The best order of 8 unequal ions on a ring

8 classical particles move on a circle of radius 1: 4 of kind A (charge q = 2) and 4 of kind B (charge q = 3). A pair at chord distance r adds qq′/r. Find the order in the ground state, and enclose its energy E₀.

Bounds, including the cost of other orders, are rounded outwards (lower ones down, upper ones up), and the closest rival's energy down and its slack up. Percentages come from the printed bounds.

Clusters first. Each pair is best off diametrically opposite, which gives AA 6 × 2, AB 16 × 3, BB 6 × 4.5. So E₀ ≥ 87. The sum of a triple's three such pair energies has the minimum (certified as below) AAA 6.928 (×4), AAB 9.206 (×24), ABB 12.079 (×24), BBB 15.588 (×4). Each pair lies in 6 triples, and dividing the total by 6 gives E₀ ≥ 100.15. The 70 clusters of 4, divided by 15, give 110.48. The 56 clusters of 5, divided by 20, give 119.06.

In a fixed cyclic order a pair's angle θ stays between 0 and 2π, and with r = 2 sin(θ/2) its energy has a second derivative of at least (1/8)qq′. Under shifts δ with Σqδ = 0, the pairs' Taylor terms ½ × (1/8)qq′(δ − δ′)² add up to (5/4)Σqδ², as Σq = 20. So trial angles with net torques G (per radian) bound their whole order by E ≥ E_trial − Σ (1/5)G²/q. Take ABABABAB at 0, 45, 90, 135, 180, 225, 270, 315 degrees. For each later particle, a row gives the distance, the pair energy and the torque on that particle, each calculated from the angles.
A₁ | 0.76537, 7.8393778, 9.46297 | 1.41421, 2.8284271, 1.41421 | 1.84776, 3.2471766, 0.67251 | 2, 2, 0 | 1.84776, 3.2471766, −0.67251 | 1.41421, 2.8284271, −1.41421 | 0.76537, 7.8393778, −9.46297
B₂ | 0.76537, 7.8393778, 9.46297 | 1.41421, 6.363961, 3.18198 | 1.84776, 3.2471766, 0.67251 | 2, 4.5, 0 | 1.84776, 3.2471766, −0.67251 | 1.41421, 6.363961, −3.18198
A₃ | 0.76537, 7.8393778, 9.46297 | 1.41421, 2.8284271, 1.41421 | 1.84776, 3.2471766, 0.67251 | 2, 2, 0 | 1.84776, 3.2471766, −0.67251
B₄ | 0.76537, 7.8393778, 9.46297 | 1.41421, 6.363961, 3.18198 | 1.84776, 3.2471766, 0.67251 | 2, 4.5, 0
A₅ | 0.76537, 7.8393778, 9.46297 | 1.41421, 2.8284271, 1.41421 | 1.84776, 3.2471766, 0.67251
B₆ | 0.76537, 7.8393778, 9.46297 | 1.41421, 6.363961, 3.18198
A₇ | 0.76537, 7.8393778, 9.46297
The torques on each particle cancel, so there is no slack.
The rows' pair energies sum to 29.829963 + 31.561653 + 19.1621581 + 21.9505154 + 13.9149815 + 14.2033388 + 7.8393778. The minimum for ABABABAB is therefore in [138.46198, 138.46199].

trial for ABABABAB | lower | upper | gap/E₀
equal spacing | 138.46198 | 138.46199 | only rounding
Measured from the final upper bound, the cluster bounds leave 37%, 28%, 20% and 14%.

The closest rival, AABABABB, taken at 0, 38.8, 83.5, 128.4, 173.4, 218.4, 263.6, 315.1, has the torques −0.02227, 0.02095, −0.04302, 0.01453, −0.03537, 0.02396, 0.00409, 0.03714, so it can't go below its energy less its slack, 138.4968 − 0.0005 = 138.4963. Certifying all 8 orders (up to rotation and reflection) at their equilibria, in interval arithmetic, took 0.01 s.
rank | order | spacings, each to the nearest degree | E, at least
1 | ABABABAB | 45, 45, 45, 45, 45, 45, 45, 45 | 138.46198
2 | AABABABB | 39, 45, 45, 45, 45, 45, 52, 45 | 138.4968
3 | AABABBAB | 39, 45, 45, 45, 52, 45, 45, 45 | 138.4985
4 | AABBAABB | 39, 45, 51, 45, 39, 45, 51, 45 | 138.5282
5 | AABAABBB | 39, 45, 45, 39, 45, 52, 52, 45 | 138.5368
6 | AAABBABB | 39, 39, 45, 51, 45, 45, 51, 45 | 138.5396
7 | AAABABBB | 38, 38, 45, 45, 45, 52, 52, 45 | 138.5464
8 | AAAABBBB | 38, 38, 38, 45, 52, 52, 52, 45 | 138.598
The first equilibrium's energy is at most 138.46199. So 138.46198 ≤ E₀ ≤ 138.46199, and the ground state is ABABABAB. Any inequivalent order costs at least 0.034 more, about 0.025% of E₀.